Density-matrix bounds for nitrosomethane (CH₃NO) as the C–N bond stretches, (8e, 8o)

The model geometry is Cs, with these bond lengths in Å: C–N 1.44; N–O 1.21; C–H1, C–H2 1.09; C–H3 1.09. Angles: O–N–C 117°, H3–C–N 114°, H1–C–N 107°. Dihedrals: H1–C–N–O −123°, H3–C–N–O 0°. From there C–N is set to r = 1.2, 1.44, 1.7, 2.1, 2.4, 2.9 and 3.6 Å, the pieces moving rigidly. At each point H is the Coulomb Hamiltonian of 8 electrons in the 8 natural orbitals of a ¹A′ CASSCF/cc-pVDZ solution, with 8 inner orbitals (8 a′) kept full. This finite model is defined by its integrals in double precision, and its lower bounds say nothing about the continuum.

Orbitals at 1.44 Å (Cs labels; main atomic weights):
1 (a′): σ(C–N, C–H); H1/H2 1s 37%, C 2s 30%, C 2p 22%
2 (a″): σ(C–H1, C–H2); C 2p 56%, H1/H2 1s 41%
3 (a′): σ(C–N); C 2p 42%, N 2p 42%
4 (a″): π(N–O); O 2p 58%, N 2p 40%
5 (a″): π*(N–O); N 2p 55%, O 2p 41%
6 (a′): σ*(C–N); C 2p 35%, N 2p 28%, C 2s 18%
7 (a″): σ*(C–H1, C–H2); H1/H2 1s 54%, C 2p 39%
8 (a′): σ*(C–H1, C–H2); H1/H2 1s 51%, C 2p 24%

E(r) is H's lowest singlet eigenvalue, in millihartree (mEh) from −168.839 hartree. The correlation energy will mean its depth below the restricted Hartree–Fock solution of H that is reached from Φ, the closed-shell determinant of these orbitals with most weight in that state. How do the lower bounds hold up along this path, and do MP2 or coupled cluster fall below them?

Energy bounds are rounded outwards (lower ones down, upper ones up), and MP2, CCSD and CCSD(T) energies towards E. The bounds' gaps, and the percentages that follow, come from the printed numbers.

⟨H⟩ is linear in the one- and two-electron density matrices (the moments), so its minimum under conditions that every state obeys is a lower bound, here certified in interval arithmetic. The minimizing moments are called the optimum. With annihilators a, occupations n = a†a and their total N, ⟨B†B⟩ ≥ 0 for any linear combination B of monomials aa (D), a†a† (Q) or a†a (G). For aaa (T1) or a†aa (T2), the three-electron terms cancel in ⟨B†B + BB†⟩ ≥ 0. The moments are spin-invariant, and obey the sum rules ⟨X(N − 8)⟩ = ⟨XS_z⟩ = 0 for X = 1 or a†a.

Full CI gives the trial state Ψ (¹A′), which is numerically exact, so the gaps below are the lower bounds' own slack.
r | natural occupations | weight of Φ | correlation energy | E ≤
1.2 Å | 1.99 1.98 1.98 1.89 0.11 0.02 0.02 0.01 | 0.92 | 102 | −40.054
1.44 Å | 1.98 1.98 1.98 1.88 0.12 0.02 0.02 0.02 | 0.91 | 112 | −111.863
1.7 Å | 1.98 1.98 1.95 1.88 0.12 0.05 0.02 0.02 | 0.90 | 124 | −100.192
2.1 Å | 1.98 1.98 1.88 1.82 0.18 0.12 0.02 0.02 | 0.84 | 151 | −63.456
2.4 Å | 1.98 1.98 1.88 1.64 0.36 0.12 0.02 0.02 | 0.76 | 179 | −47.294
2.9 Å | 1.98 1.98 1.88 1.36 0.64 0.12 0.02 0.02 | 0.63 | 228 | −36.442
3.6 Å | 1.98 1.98 1.88 1.13 0.87 0.12 0.02 0.02 | 0.52 | 281 | −32.975

Lower bounds, with each gap as a share of the correlation energy:
r | DQ | DQG | DQG+T1 | DQG+T1+T2
1.2 Å | −312 (267%) | −51.09 (11%) | −42.98 (2.9%) | −40.248 (0.19%)
1.44 Å | −611 (446%) | −121.70 (8.8%) | −114.29 (2.2%) | −112.076 (0.19%)
1.7 Å | −871 (622%) | −109.42 (7.4%) | −102.50 (1.9%) | −100.469 (0.22%)
2.1 Å | −1132 (708%) | −72.37 (5.9%) | −65.92 (1.6%) | −63.760 (0.20%)
2.4 Å | −1242 (667%) | −55.62 (4.7%) | −49.56 (1.3%) | −47.523 (0.13%)
2.9 Å | −1373 (586%) | −43.73 (3.2%) | −38.035 (0.70%) | −36.565 (0.054%)
3.6 Å | −1516 (528%) | −39.39 (2.3%) | −33.935 (0.34%) | −33.043 (0.024%)
mean seconds | 0.2 | 0.4 | 1 | 6.9

Next is the DQG optimum, uncertified. An eigenvalue is the least value of a condition's mean square over B with coefficients of norm 1 (– if above −10⁻⁵).
r | DQG gap | largest difference from Ψ's occupations | T1 eigenvalue | T2 eigenvalue | gap closed by T1
1.2 Å | 11.036 | 0.0042 | −0.0046 | −0.0091 | 73%
1.44 Å | 9.837 | 0.0045 | −0.0056 | −0.011 | 75%
1.7 Å | 9.228 | 0.0069 | −0.0082 | −0.014 | 75%
2.1 Å | 8.914 | 0.0080 | −0.012 | −0.019 | 72%
2.4 Å | 8.326 | 0.0072 | −0.014 | −0.023 | 73%
2.9 Å | 7.288 | 0.011 | −0.016 | −0.025 | 78%
3.6 Å | 6.415 | 0.014 | −0.017 | −0.027 | 85%

At 1.2 Å, where the DQG gap is largest in mEh, Ψ has the leading weights |22220000⟩ 0.921, |22202000⟩ 0.052, |21120110⟩ 0.0057 (digits are occupations of that point's natural orbitals, in order). The DQG optimum violates T2, for example on orbitals 2, 3 [σ(C–H1, C–H2)] and 6 [σ*(C–H1, C–H2)]. Take B₁ = a†₂↓a₆↑a₃↑ and B₂ = a†₃↓a₆↑a₂↑ (braces are anticommutators).
rounded mean of | Ψ | DQG
{B₁†, B₁} = (1−n₂↓)n₃↑n₆↑ + n₂↓(1−n₃↑)(1−n₆↑) = n₂↓ − n₂↓n₃↑ − n₂↓n₆↑ + n₃↑n₆↑ | 0.0102 | 0.0104
{B₂†, B₂} = n₂↑(1−n₃↓)n₆↑ + (1−n₂↑)n₃↓(1−n₆↑) | 0.0028 | 0.0001
{B₁†, B₂} = −[n₆↑ + (1−n₆↑)]a†₃↑a†₃↓a₂↓a₂↑ = −a†₃↑a†₃↓a₂↓a₂↑ | −0.0035 | −0.0040
In the last column the cross term's size exceeds the Cauchy–Schwarz limit √(0.0104×0.0001) = 0.0010. For B = B₁ + 2B₂, ⟨B†B + BB†⟩ = 0.0104 + 4×0.0001 − 4×0.0040 = −0.0052, against 0.0074 in Ψ. Alone, this 2×2 block gives E ≥ −51.03, closing 0.5% of the gap.

That optimum also violates T1, for example on orbitals 2, 3 [σ(C–H1, C–H2)] and 6 [σ*(C–H1, C–H2)]. Take B₁ = a₆↑a₃↓a₃↑ and B₂ = a₆↑a₂↓a₂↑.
rounded mean of | Ψ | DQG
{B₁†, B₁} = n₃↑n₃↓n₆↑ + (1−n₃↑)(1−n₃↓)(1−n₆↑) = 1 − n₃↑ − n₃↓ − n₆↑ + n₃↑n₃↓ + n₃↑n₆↑ + n₃↓n₆↑ | 0.0089 | 0.0093
{B₂†, B₂} = n₂↑n₂↓n₆↑ + (1−n₂↑)(1−n₂↓)(1−n₆↑) | 0.0022 | 0.0002
{B₁†, B₂} = [n₆↑ + (1−n₆↑)]a†₃↑a†₃↓a₂↓a₂↑ = a†₃↑a†₃↓a₂↓a₂↑ | 0.0035 | 0.0040
In the last column the cross term's size exceeds the Cauchy–Schwarz limit √(0.0093×0.0002) = 0.0014. For B = B₁ − 2B₂, ⟨B†B + BB†⟩ = 0.0093 + 4×0.0002 − 4×0.0040 = −0.0059, against 0.0037 in Ψ. Alone, this 2×2 block gives E ≥ −51.05, closing 0.4% of the gap.

At 1.44 Å, Ψ has the leading weights |22220000⟩ 0.913, |22202000⟩ 0.055, |22020200⟩ 0.0062. The DQG optimum violates T2, for example on orbitals 3 [σ(C–N)], 4 [π(N–O)], 5 [π*(N–O)] and 6 [σ*(C–N)]. Take B₁ = a†₅↓a₆↓a₆↑ and B₂ = a†₄↑a₆↑a₃↑.
rounded mean of | Ψ | DQG
{B₁†, B₁} = (1−n₅↓)n₆↑n₆↓ + n₅↓(1−n₆↑)(1−n₆↓) = n₅↓ − n₅↓n₆↑ − n₅↓n₆↓ + n₆↑n₆↓ | 0.0644 | 0.0628
{B₂†, B₂} = n₃↑(1−n₄↑)n₆↑ + (1−n₃↑)n₄↑(1−n₆↑) | 0.0031 | −0.0003
{B₁†, B₂} = −[n₆↑ + (1−n₆↑)]a†₄↑a†₆↓a₅↓a₃↑ = −a†₄↑a†₆↓a₅↓a₃↑ | −0.0050 | −0.0097
The last column's −0.0003 for B₂ is already impossible, and the cross term makes it worse. For B = B₁ + 4B₂, ⟨B†B + BB†⟩ = 0.0628 − 16×0.0003 − 8×0.0097 = −0.0196, against 0.0740 in Ψ. Alone, this 2×2 block gives E ≥ −121.66, closing 0.4% of the gap.

That optimum also violates T1, for example on orbitals 3 [σ(C–N)], 4 [π(N–O)], 5 [π*(N–O)] and 6 [σ*(C–N)]. Take B₁ = a₆↓a₆↑a₄↑ and B₂ = a₆↑a₅↓a₃↑.
rounded mean of | Ψ | DQG
{B₁†, B₁} = n₄↑n₆↑n₆↓ + (1−n₄↑)(1−n₆↑)(1−n₆↓) = 1 − n₄↑ − n₆↑ − n₆↓ + n₄↑n₆↑ + n₄↑n₆↓ + n₆↑n₆↓ | 0.0642 | 0.0648
{B₂†, B₂} = n₃↑n₅↓n₆↑ + (1−n₃↑)(1−n₅↓)(1−n₆↑) | 0.0029 | −0.0001
{B₁†, B₂} = −[n₆↑ + (1−n₆↑)]a†₄↑a†₆↓a₅↓a₃↑ = −a†₄↑a†₆↓a₅↓a₃↑ | −0.0050 | −0.0097
The last column's −0.0001 for B₂ is already impossible, and the cross term makes it worse. For B = B₁ + 5B₂, ⟨B†B + BB†⟩ = 0.0648 − 25×0.0001 − 10×0.0097 = −0.0347, against 0.0867 in Ψ. Alone, this 2×2 block gives E ≥ −121.67, closing 0.3% of the gap.

At 3.6 Å, Ψ has the leading weights |22220000⟩ 0.521, |22202000⟩ 0.399, |22020200⟩ 0.032. The DQG optimum violates T1, for example on orbitals 3 [π(N–O)], 4 [σ(C–N)], 5 [σ*(C–N)] and 6 [π*(N–O)]. Take B₁ = a₆↑a₅↓a₃↑ and B₂ = a₆↓a₄↑a₃↑.
rounded mean of | Ψ | DQG
{B₁†, B₁} = n₃↑n₅↓n₆↑ + (1−n₃↑)(1−n₅↓)(1−n₆↑) = 1 − n₃↑ − n₅↓ − n₆↑ + n₃↑n₅↓ + n₃↑n₆↑ + n₅↓n₆↑ | 0.002 | 0.001
{B₂†, B₂} = n₃↑n₄↑n₆↓ + (1−n₃↑)(1−n₄↑)(1−n₆↓) | 0.000 | 0.000
{B₁†, B₂} = [n₃↑ + (1−n₃↑)]a†₅↓a†₆↑a₆↓a₄↑ = a†₅↓a†₆↑a₆↓a₄↑ | 0.000 | 0.007
In the last column B₂ has a mean square of about zero, which by Cauchy–Schwarz leaves no room for such a cross term. For B = B₁ − B₂, ⟨B†B + BB†⟩ = 0.001 + 0.000 − 2×0.007 = −0.013, against 0.002 in Ψ. Alone, this 2×2 block, the better of two tried, gives E ≥ −39.31, closing 1.2% of the gap.

MP2, CCSD (iterated from the CISD amplitudes) and CCSD(T) are floating-point values for the same H, on the restricted Hartree–Fock solution that Φ relaxes to. A value below a lower bound is marked with the first rung that shows it. A ? means that the printed bounds do not decide. Unmarked values lie above E.
r | HOMO–LUMO gap (hartree) | MP2 | CCSD | CCSD(T)
1.2 Å | 0.67 | −5.5 | −39.40 | −39.893
1.44 Å | 0.70 | −73.7 | −111.32 | −111.691
1.7 Å | 0.72 | −57.2 | −99.59 | −99.99
2.1 Å | 0.54 | −6.5 | −62.72 | −63.284
2.4 Å | 0.40 | 24.3 | −46.63 | −47.329 ?
2.9 Å | 0.27 | 53.6 | −35.98 | −36.92 < DQG+T1+T2
3.6 Å | 0.19 | 51.8 | −32.70 | −34.02 < DQG+T1
CCSD(T) is below this H's exact energy at 2.9 Å and 3.6 Å, at 3.6 Å by at least −33.043 − (−34.02) = 0.977 mEh (0.35% of the correlation energy).

One point's lower bound and another's upper bound enclose E(3.6 Å) − E(1.44 Å), which the trial energies put at 78.888.
conditions | at least | at most | width over that
DQG | −39.39 − (−111.863) = 72.473 | −32.975 − (−121.70) = 88.725 | 21%
DQG+T1 | −33.935 − (−111.863) = 77.928 | −32.975 − (−114.29) = 81.315 | 4.3%
DQG+T1+T2 | −33.043 − (−111.863) = 78.82 | −32.975 − (−112.076) = 79.101 | 0.36%
DQG proves that 1.44 Å is the lowest of these points in this orbital space, whereas DQ cannot rule out 1.2 Å, 1.7 Å, 2.1 Å, 2.4 Å, 2.9 Å or 3.6 Å.